Choosing N-representability conditions beyond P, Q and G: 7 electrons in 6 orbitals of Cu(CN)H₂⁻ with its C–N bond stretched to 2.50 Å

Cu(CN)H₂⁻, trigonal planar at the metal, with its C–N bond stretched from 1.17 to 2.50 Å. It lies in the yz plane. We keep 7 electrons in 6 localized ROHF/def2-SVP orbitals of the doublet, and freeze the other 38. Filled in the mean field: 1 = s(N), 2 = py(C), 3 = px(N). Half filled: 4 = dyz(Cu). Empty: 5 = px(C), 6 = py(N).

H = Σ h_pq E_pq + ½ Σ (pq|rs)(E_pq E_rs − δ_qr E_ps), where E_pq = a_p†a_q + b_p†b_q, and a and b annihilate up and down electrons. Our bounds are for this finite model, defined by these rounded integrals, with h_pq = h_qp, (pq|rs) = (qp|rs) = (rs|pq) and all others zero. All energies are in millihartree.
h11 = −3022, h22 = −1780, h33 = −2541, h44 = −1570, h55 = −1799, h66 = −2616, h24 = −5, h26 = −51, h35 = 60, h46 = 29
(11|11) = 686, (11|22) = 187, (11|33) = 639, (11|44) = 123, (11|55) = 197, (11|66) = 669, (22|22) = 512, (22|33) = 195, (22|44) = 317, (22|55) = 498, (22|66) = 197, (33|33) = 659, (33|44) = 127, (33|55) = 207, (33|66) = 621, (44|44) = 892, (44|55) = 290, (44|66) = 128, (55|55) = 604, (55|66) = 206, (66|66) = 725
(13|13) = 128, (15|15) = 1, (16|16) = 133, (24|24) = 47, (25|25) = 26, (26|26) = 4, (35|35) = 5, (36|36) = 35, (45|45) = 2, (46|46) = 1, (56|56) = 1
(11|24) = −19, (11|26) = 25, (11|35) = −39, (11|46) = −12, (22|24) = −51, (22|26) = −25, (22|35) = 19, (22|46) = 7, (33|24) = −20, (33|26) = 23, (33|35) = −39, (33|46) = −11, (44|24) = 134, (44|26) = −10, (44|35) = 10, (44|46) = 12, (55|24) = −56, (55|26) = −24, (55|35) = 24, (55|46) = 7, (66|24) = −21, (66|26) = 28, (66|35) = −36, (66|46) = −13
(12|16) = 7, (13|15) = −12, (14|16) = −3, (23|25) = 2, (23|36) = 2, (24|26) = 4, (24|35) = −2, (24|46) = 1, (25|45) = −7, (25|56) = −2, (26|35) = −3, (26|46) = −1, (34|36) = −1, (35|46) = 1, (36|56) = −3, (45|56) = 1

How cheaply can we bound the energy E of the lowest doublet to within 0.2? The variational 2-RDM (two-electron reduced density matrix) lower bound, or bootstrap, is a semidefinite program. Its unknowns are the one- and two-body moments (expectation values), and it minimizes ⟨H⟩ under conditions that the true state meets. The moments that it finds, the minimizer, need not be those of any state. They can be taken real, and averaged over spin rotations and the changes of orbitals' signs that leave H unchanged. For an open shell, averaging over rotations makes the program smaller but the bound weaker. We start with the sum rules ⟨N⟩ = 7, ⟨E_pq N⟩ = 7⟨E_pq⟩ and ⟨S²⟩ = ¾, and with ⟨O†O⟩ ≥ 0 for every O that removes two electrons (the P condition), adds two (Q) or moves one (G). At each step we try further conditions, going on to larger ones, up to a limit, if none gains much. We shortlist them by their results, and from that list keep the cheapest that meets the target, or else the cheapest that gains at least three quarters as much as the best.

For orbital 1, say, α1 = a1†a1, β1 = b1†b1, α1′ = 1 − α1, n1 = E11, m1 = 2 − n1, q1 = n1 − 1, S1 is its spin, and z1 and s1 project on zero and single occupation. A configuration lists the number of electrons in each orbital. The upper bound comes from a trial state, here the lowest doublet eigenvector, at −9665.829. Its main configurations, with their weights rounded down, are 211111 78.8%, 221011 17.6%, 212101 1.5%, 221110 1.1%, 222001 0.39%, 201211 0.21%. Numbers are computed in floating point unless they are called proved. Proved bounds are rounded outwards. Unproved energies and gains can be off by 1 in their last digit, as we round them so that they add up. Working uses the printed numbers, an expectation value given without working uses the unrounded moments, and a 0 may be a small number rounded.

Step 1. P, Q and G give −9671.423, which leaves a gap of 5.594. We show a few of the moments, rounded, in units of 10⁻⁴. We mostly pick ones that differ a lot from the trial state's, or that a test below depends on.
moment | meaning | trial state | minimizer
S2·S4 | spin correlation of py(C) and dyz(Cu) | −5149 | −5732
S2·S5 | spin correlation of py(C) and px(C) | 1709 | 1897
S3·S5 | spin correlation of px(N) and px(C) | −4439 | −6181
S4·S5 | spin correlation of dyz(Cu) and px(C) | −2662 | −2068
S5·S6 | spin correlation of px(C) and py(N) | −4160 | −3122
E42 | an electron from py(C) to dyz(Cu) | 4525 | 4663
E53 | an electron from px(N) to px(C) | 1266 | 1681
Against the trial state, the minimizer changes the terms of H that move no electrons by +13.92. Among the others, it saves most on moving an electron from py(C) to dyz(Cu) (−11.12), then an electron from px(N) to px(C) (−6.88).

Erdahl's T1 condition is ⟨O†O + OO†⟩ ≥ 0 for any sum O of products of three annihilators. The three-body terms cancel. T2 is like T1, but for products of a creator followed by two annihilators. The negative eigenvalues of the whole T1 matrix, over spin orbitals, add up to −9068 in those units, with most weight on products of the orbitals 245 (27%), 366 (9%), 234 (8%) and 235 (8%). Those of T2 add up to −50846, led by 6†24 (4%), 5†36 (4%), 3†24 (4%) and 2†25 (4%).

To find the numbered tests, we scan thousands of simple inequalities at the minimizer, and pick a few that it breaks, favouring short ones with a large estimated gain. For contrast, we sometimes add one that it meets.

(1) This tests the spins and occupations of py(C), dyz(Cu) and px(C) with the T1 operators u = a2a4b5 and v = a2b4a5, writing (u,v) for ⟨u†v + vu†⟩.
(u,u) = ⟨α2α4β5 + α2′α4′β5′⟩ = ⟨¼ + ¼ q2q4 + ¼ q2q5 + ¼ q4q5 + ⅓ S2·S4 − ⅓ S2·S5 − ⅓ S4·S5⟩ = 2500 + ¼(−1917) + ¼(−7) + ¼(26) + ⅓(−5732) − ⅓(1897) − ⅓(−2068) ≈ 172
(v,v) = ⟨α2β4α5 + α2′β4′α5′⟩ = ⟨¼ + ¼ q2q4 + ¼ q2q5 + ¼ q4q5 − ⅓ S2·S4 + ⅓ S2·S5 − ⅓ S4·S5⟩ = 2500 + ¼(−1917) + ¼(−7) + ¼(26) − ⅓(−5732) + ⅓(1897) − ⅓(−2068) ≈ 5258
(u,v) = ⟨−a4†b5†b4a5⟩ = ⟨⅔ S4·S5⟩ = ⅔(−2068) ≈ −1379
For O = 4u + v, (O,O) = 16(172) + 5258 + 8(−1379) = −3022, which is impossible. The trial state gives 1315.

(2) Let T = S2 + S4, the spin of py(C) and dyz(Cu), and R = S − T. They must couple to spin ½, so T·S = ½(S² + T² − R²) is 0 if T² = 0, and otherwise has these ranges: T² = ¾, −¼ to ¾; T² = 2, −½ to 1. So T² + 3 T·S ≥ 0.
⟨T²⟩ = ⟨¾ s2 + ¾ s4 + 2 S2·S4⟩ = ¾(7898) + ¾(8095) + 2(−5732) ≈ 531
⟨T·R⟩ = ⟨S1·S2 + S2·S3 + S2·S5 + S2·S6 + S1·S4 + S3·S4 + S4·S5 + S4·S6⟩ = 0 + (−1914) + 1897 + (−1301) + 0 + 1420 + (−2068) + 1364 = −602
With T·S = T² + T·R, ⟨T² + 3 T·S⟩ = ⟨4 T² + 3 T·R⟩ = 4(531) + 3(−602) = 318, so it holds. The trial state gives 1325.

(3) W = 3 S2·S4 − 5 S2·S5 vanishes unless py(C) has an unpaired electron. If only orbital 4 has one too, W ≥ −9/4, and if only 5 has, W ≥ −5/4. If both have, W is −½ in the quartet and −3 or 4 in the doublets. So W ≥ −3 s2.
⟨3 s2 + 3 S2·S4 − 5 S2·S5⟩ = 3(7898) + 3(−5732) − 5(1897) = −2987, which is impossible. The trial state gives 151.

Braces limit O to some orbitals. Three sets in braces give the orbitals for each of O's three factors. Doublet or quartet limits O to that spin. We can ask that a few orbitals have a positive reduced density matrix, with only the electron numbers and spins that the other orbitals can complete. Its higher moments are new unknowns, shared with any other condition on those orbitals. The Brillouin conditions are ⟨[H, E_pq]⟩ = 0, which holds in any eigenstate.
A condition's cost is its number of Lagrange multipliers: one for an equation or inequality, and r(r + 1)/2 for each spin block with r rows, which makes 2034 for P, Q and G. Its least eigenvalue is that of its matrix at the current minimizer, in the moments' units, with a row for each distinct product of operators. Its gain is the rise in the bound when we add it and solve again. A density matrix has a row for each allowed state. Higher moments are chosen to make the least eigenvalue as large as possible, even where kept conditions share them.
To search for good orbitals for a type of condition, we estimate the gains of many choices, solve with up to three of the most promising, and list the best. Other candidates may just take the orbitals of a numbered test. In all we solve with 14 conditions, and list 8.
condition | cost | least eigenvalue | gain
(2) alone | 1 | – | 0.000
(1) with any coefficients | 3 | −177 | 1.375
Brillouin conditions | 15 | – | 0.000
T1 on {2,4,5} | 37 | −422 | 1.997
quartet T2 on {2,3,5}†{2,5}{4,5} | 45 | −366 | 1.636
T2 on {3,5}†{4}{2,4,6} | 65 | −475 | 2.897
density matrix of {2,4,5} | 104 | −56 | 2.937
(3) for every choice of orbitals | 120 | – | 1.747
Nothing comes from the Brillouin conditions, since P, Q and G are the same in any orbitals, so that no rotation of the minimizer can lower its energy. We keep T2 on {3,5}†{4}{2,4,6}, and the gap falls to 2.697.

Step 2.
moment | meaning | trial state | minimizer
S2·S6 | spin correlation of py(C) and py(N) | −1791 | −3080
S3·S5 | spin correlation of px(N) and px(C) | −4439 | −6123
S5·S6 | spin correlation of px(C) and py(N) | −4160 | −1285
E53 | an electron from px(N) to px(C) | 1266 | 1605
E32E65 | electrons from py(C) to px(N) and from px(C) to py(N) | 83 | 2132

The negative eigenvalues of T1 add up to −7439, led by 356 (22%), 246 (16%), 245 (14%) and 366 (5%). Those of T2 add up to −38240, led by 2†24 (5%), 5†36 (5%), 4†24 (4%) and 6†24 (4%).

(4) This tests the spins and occupations of px(N), px(C) and py(N) with the T2 operators u = E63a5, v = E23a3 and w = E65a3.
(u,u) = ⟨½ + ½ q3q5 − ½ q3q6 − ½ q5q6 − 2 S3·S6⟩ = 167
(v,v) = ⟨½ − ½ s3 − ½ q2q3⟩ = 108
(w,w) = ⟨½ + ½ q3q5 − ½ q3q6 − ½ q5q6 − 2 S5·S6⟩ = 7445
(u,v) = ⟨−½ E32E65 − ½ E62E35⟩ = 17
(u,w) = ⟨−¼ − ¼ q3q5 + ¼ q3q6 + ¼ q5q6 − S3·S5 + S3·S6 + S5·S6⟩ = 4754
(v,w) = ⟨½ E32E65⟩ = 1066
For O = 3u + 2v − w, (O,O) = 9(167) + 4(108) + 7445 + 12(17) − 6(4754) − 4(1066) = −23204, which is impossible. The trial state gives 11689. Mixing in 23204/34893 ≈ 67% of the trial state would repair it, so alone it can close at most that much of the gap.

(5) An odd number of electrons in py(C), dyz(Cu) and py(N) leaves a net spin. With Y = q2 + q4 + q6 and T = S2 + S4 + S6, Y + 2Tz is odd, so its square is at least 1, and averaging over rotations gives 3Y² + 4T² ≥ 3.
⟨Y²⟩ = ⟨3 − s2 − s4 − s6 + 2 q2q4 + 2 q2q6 + 2 q4q6⟩ = 30000 − 7855 − 8171 − 9773 + 2(−1845) + 2(−278) + 2(58) = 71
⟨T²⟩ = ⟨¾ s2 + ¾ s4 + ¾ s6 + 2 S2·S4 + 2 S2·S6 + 2 S4·S6⟩ = ¾(7855) + ¾(8171) + ¾(9773) + 2(−5236) + 2(−3080) + 2(1632) ≈ 5981
⟨3Y² + 4T² − 3⟩ = 3(71) + 4(5981) − 30000 = −5863, which is impossible. The trial state gives 2592.

T2′ extends T2 by letting each of its two squares add its own single annihilators, on any of the same orbitals, to O.
We solve with 17 conditions, and list 10.
condition | cost | least eigenvalue | gain
(4) alone | 1 | – | 0.304
density matrix of {4,6} | 15 | −12 | 0.022
Brillouin conditions | 15 | – | 0.058
(5) for every choice of orbitals | 20 | – | 0.133
T2 on {2,6}†{3}{3,5} | 24 | −860 | 0.479
density matrix of {2,4,5} | 104 | −10 | 0.503
density matrix of {2,4,6} | 104 | −31 | 0.279
T2′ on {2,6}†{3,5}{3,5} | 139 | −865 | 0.553
quartet T2 on {4,5,6}†{2,4,6}{3,4,6} | 171 | −513 | 0.534
T1 on {2,3}{3,5}{3,4,6} | 199 | −824 | 1.048
The last addition has raised the gain of the Brillouin conditions from 0.000 to 0.058. We keep T1 on {2,3}{3,5}{3,4,6}, and the gap falls to 1.649.

Step 3.
moment | meaning | trial state | minimizer
S2·S3 | spin correlation of py(C) and px(N) | −1803 | −2442
S2·S6 | spin correlation of py(C) and py(N) | −1791 | −3218
S4·S6 | spin correlation of dyz(Cu) and py(N) | 1229 | 1899
E42 | an electron from py(C) to dyz(Cu) | 4525 | 4540
E62 | an electron from py(C) to py(N) | 733 | 1192

The negative eigenvalues of T1 add up to −2547, led by 246 (36%), 245 (12%), 234 (5%) and 225 (4%). Those of T2 add up to −15201, led by 2†24 (12%), 2†26 (9%), 4†24 (8%) and 6†24 (7%).

(6) The spin of py(C) can't pair fully with px(N), dyz(Cu) and py(N) at once. They have spin j ≤ 3/2, and its product with a spin ½ is at least −(j + 1)/2. So S2·(S3 + S4 + S6) ≥ −(5/4) s2.
⟨(5/4) s2 + S2·S3 + S2·S4 + S2·S6⟩ = (5/4)(7966) + (−2442) + (−5186) + (−3218) = −888.5, which is impossible. The trial state gives 1318. So alone it can close at most 888.5/2206.5 ≈ 40% of the gap.

We solve with 12 conditions, and list 7.
condition | cost | least eigenvalue | gain
(6) alone | 1 | – | 0.067
Brillouin conditions | 15 | – | 0.020
T1 on {2,4}{2,4}{4,5,6} | 58 | −173 | 0.274
density matrix of {2,4,5} | 104 | −9.0 | 0.495
T2′ on {2,6}†{3,5}{3,5} | 139 | −50 | 0.210
quartet T2 on {2,4}†{2,4,5,6}{3,4,5,6} | 210 | −328 | 0.359
T2 on {2,4,6}†{5}{2,4,6} | 216 | −283 | 0.370
We keep the density matrix of {2,4,5}, and the gap falls to 1.154.

Step 4.
moment | meaning | trial state | minimizer
s2 | py(C) singly occupied | 8048 | 7985
S2·S3 | spin correlation of py(C) and px(N) | −1803 | −2472
S2·S6 | spin correlation of py(C) and py(N) | −1791 | −3342
E62 | an electron from py(C) to py(N) | 733 | 1165
E62E46 | electrons from py(C) to py(N) and from py(N) to dyz(Cu) | −3451 | −4629
Against the trial state, the minimizer changes the terms of H that move no electrons by +2.41. Among the others, it saves most on moving an electron from py(C) to py(N) (−4.37).

The negative eigenvalues of T1 add up to −2484, led by 246 (44%), 245 (6%), 446 (4%) and 226 (4%). Those of T2 add up to −15488, led by 2†24 (12%), 2†26 (9%), 6†24 (8%) and 4†24 (7%).

(7) The spin of py(C) can't pair fully with dyz(Cu) and py(N) at once. They have spin j ≤ 1. So S2·(S4 + S6) ≥ −s2.
⟨s2 + S2·S4 + S2·S6⟩ = 7985 + (−5147) + (−3342) = −504, which is impossible. The trial state gives 1108.

(8) This tests the amplitude for moving an electron from py(C) to dyz(Cu) with the T1 operators u = a2b4a6, v = b2a4a6 and w = a2b2a6.
(u,u) = ⟨α2β4α6 + α2′β4′α6′⟩ = ⟨¼ + ¼ q2q4 + ¼ q2q6 + ¼ q4q6 − ⅓ S2·S4 + ⅓ S2·S6 − ⅓ S4·S6⟩ = 1999
(v,v) = ⟨β2α4α6 + β2′α4′α6′⟩ = ⟨¼ + ¼ q2q4 + ¼ q2q6 + ¼ q4q6 − ⅓ S2·S4 − ⅓ S2·S6 + ⅓ S4·S6⟩ = 5428
(w,w) = ⟨α2β2α6 + α2′β2′α6′⟩ = ⟨½ − ½ s2 + ½ q2q6⟩ = 904
(u,v) = ⟨−a2†b4†b2a4⟩ = ⟨⅔ S2·S4⟩ = −3431
(u,w) = ⟨−b4†b2 + b4†b2α2 + b4†b2α6⟩ = ⟨⅓ E42 − ½ E42m2 + ⅓ E42q6 + ⅙ E62E46⟩ = 998
(v,w) = ⟨a4†a2 − a4†a2β2 − a4†a2α6⟩ = ⟨−⅙ E42 + ½ E42m2 − ⅙ E42q6 + ⅙ E62E46⟩ = −1797
For O = 4u + 3v + w, (O,O) = 16(1999) + 9(5428) + 904 + 24(−3431) + 8(998) + 6(−1797) = −3402, which is impossible. The trial state gives 4735.

We solve with 29 conditions, and list 12. From a long list like this one we also drop some at random, but never the best of all.
condition | cost | least eigenvalue | gain
(7) for every choice of orbitals | 60 | – | 0.025
density matrix of {2,4,6} | 104 | −27 | 0.151
(8) for every choice of orbitals | 120 | – | 0.067
T2 on {2,4}†{2,6}{2,4,6} | 157 | −420 | 0.112
T2′ on {2,4,6}†{6}{2,4} | 192 | −433 | 0.108
T1 on {2,3,5,6} | 220 | −61 | 0.264
quartet T2 on {4,5,6}†{2,4,5,6}{3,4,5,6} | 465 | −299 | 0.243
T2 on {2,6}†{2,3,5}{3,4,5} | 484 | −202 | 0.223
T1 on {2,4,6}{3,4,5}{2,3,4,5} | 616 | −236 | 0.564
T1 on {2,3,4,5,6} | 875 | −236 | 0.665
T2′ on {4,5,6}†{2,4}{4,5,6} | 981 | −503 | 0.305
quartet T2 on {2,3,4,5,6} | 1275 | −570 | 0.359
We keep T1 on {2,4,6}{3,4,5}{2,3,4,5}, and the gap falls to 0.590.

Step 5.
moment | meaning | trial state | minimizer
S2·S3 | spin correlation of py(C) and px(N) | −1803 | −2377
S2·S6 | spin correlation of py(C) and py(N) | −1791 | −2561
E62 | an electron from py(C) to py(N) | 733 | 934
E64q2 | an electron from dyz(Cu) to py(N), times excess electrons in py(C) | −465 | −560
E42E62 | electrons from py(C) to dyz(Cu) and from py(C) to py(N) | −143 | −191

The negative eigenvalues of T1 add up to −434, led by 246 (23%), 226 (15%), 446 (14%) and 335 (7%). Those of T2 add up to −4407, led by 2†24 (17%), 4†24 (11%), 2†26 (8%) and 4†46 (7%).

(9) This tests the amplitude for moving an electron from dyz(Cu) to py(N) with the T1 operators u = a2b2a4, v = a4a6b6, w = a2b2a6 and x = a4b4a6.
(u,u) = ⟨α2β2α4 + α2′β2′α4′⟩ = ⟨½ − ½ s2 + ½ q2q4⟩ = 79
(v,v) = ⟨α4α6β6 + α4′α6′β6′⟩ = ⟨½ − ½ s6 + ½ q4q6⟩ = 79
(w,w) = ⟨α2β2α6 + α2′β2′α6′⟩ = ⟨½ − ½ s2 + ½ q2q6⟩ = 910
(x,x) = ⟨α4β4α6 + α4′β4′α6′⟩ = ⟨½ − ½ s4 + ½ q4q6⟩ = 909
(u,v) = ⟨a6†b6†b2a2⟩ = ⟨½ E62²⟩ = −27
(u,w) = ⟨−a6†a4 + a6†a4α2 + a6†a4β2⟩ = ⟨½ E64q2⟩ = −280
(u,x) = ⟨−a6†b4†b2a2⟩ = ⟨−½ E42E62⟩ = 96
(v,w) = ⟨−a4†b6†b2a2⟩ = ⟨−½ E42E62⟩ = 96
(v,x) = ⟨b6†b4 − b6†b4α4 − b6†b4α6⟩ = ⟨−½ E64n6 + ½ E64m4⟩ = −274
(w,x) = ⟨a4†b4†b2a2⟩ = ⟨½ E42²⟩ = −201
For O = 3u − 3v + w − x, (O,O) = 9(79) + 9(79) + 910 + 909 − 18(−27) + 6(−280) − 6(96) − 6(96) + 6(−274) − 2(−201) = −347, which is impossible. The trial state gives 139.

Three-positivity is ⟨O†O⟩ ≥ 0 for every O with terms of degree one and three, with the three-body moments as new unknowns.
We solve with 18 conditions, and list 8.
condition | cost | least eigenvalue | gain
density matrix of {2,4,6} | 104 | −12 | 0.046
T1 on {2,3,4,5,6} | 875 | −119 | 0.101
three-positivity on {2,4,6} | 1094 | −76 | 0.045
T2 on {2,4,5,6}†{4,5}{2,4,6} | 1200 | −87 | 0.064
quartet T2 on {2,3,4,5,6} | 1275 | −208 | 0.162
T2 on {2,3,4,6}†{2,4,5,6}{2,4,5,6} | 2380 | −134 | 0.099
all of T1 | 2695 | −120 | 0.115
T2′ on {2,4,5,6} | 2928 | −204 | 0.245
We keep T2′ on {2,4,5,6}, and the gap falls to 0.345.

Step 6. The unit is now 10⁻⁵.
moment | meaning | trial state | minimizer
z1 | s(N) empty | 7 | 24
S1·S6 | spin correlation of s(N) and py(N) | 0 | 2
S3·S4 | spin correlation of px(N) and dyz(Cu) | 12709 | 15097
S3·S5 | spin correlation of px(N) and px(C) | −44386 | −46410
E53 | an electron from px(N) to px(C) | 12656 | 13653

The negative eigenvalues of T1 add up to −2284, led by 335 (17%), 356 (16%), 466 (14%) and 346 (12%). Those of T2 add up to −10613, led by 4†45 (7%), 5†35 (5%), 6†35 (5%) and 6†36 (4%).

(10) The spin of py(N) can couple to s(N) only while that holds one electron, and S1·S6 is −¾ in a singlet and ¼ in a triplet. So S1·S6 ≤ ¼ s1.
⟨¼ s1 − S1·S6⟩ = ¼(0) − 2.4 = −2.4, which is impossible. The trial state gives 0.

We solve with 10 conditions, and list 9.
condition | cost | least eigenvalue | gain
(10) alone | 1 | – | 0.004
(10) for every choice of orbitals | 30 | – | 0.004
quartet T2 on {2,3,4,6}†{2,4,5,6}{3,4,5,6} | 820 | −275 | 0.007
quartet T2 on {2,3,4,5,6} | 1275 | −276 | 0.009
density matrices of {2,3,4,5} and {2,3,5,6} | 1692 | −22 | 0.202
T2 on {3,4,5,6}†{2,3,4,6}{2,3,4,6} | 2380 | −238 | 0.043
all of T1 | 2695 | −361 | 0.087
quartet T2 on {2,3,4,5,6}†{1,3,4,5,6}{2,3,4,5,6} | 2850 | −276 | 0.009
three-positivity on {2,3,5,6} | 5732 | −174 | 0.124
The last addition has cut the gain of quartet T2 on {2,3,4,5,6} from 0.162 to 0.009. We keep the density matrices of {2,3,4,5} and {2,3,5,6}, and the gap falls to 0.143.

These six additions cost 5604, and meet the target. Leaving out each addition in turn would lose 0.000, 0.000, 0.000, 0.022, 0.109 and 0.202. So T1 on {2,4,6}{3,4,5}{2,3,4,5}, the costliest that the target can spare, could now be dropped, which would save 616 and leave a gap of 0.165. For comparison, P, Q and G would leave 0.591 with all of T1 at a cost of 2695, or 0.119 with all of T2′ at a cost of 30201.

For the member of the multiplet with Sz = S, which S₊ annihilates, instead of the average over rotations, P, Q and G alone would cost 5772 and leave an energy gap of 4.173.

For the conditions that we kept, the Lagrange multipliers write H as a constant plus terms with nonnegative expectation values (a sum-of-squares certificate, too long to print). Rounding them and the trial state, checking in exact arithmetic and rounding the result outwards proves −9665.973 ≤ E ≤ −9665.829.
Evaluating the certificate in the trial state shows where the remaining gap is, rounded so as to add up: 0.002 in P, 0.026 in Q, 0.021 in G, 0.024 in T1 on {2,4,6}{3,4,5}{2,3,4,5}, 0.031 in T2′ on {2,4,5,6} and 0.039 in the density matrices of {2,3,4,5} and {2,3,5,6}. The other conditions have under 0.001 each.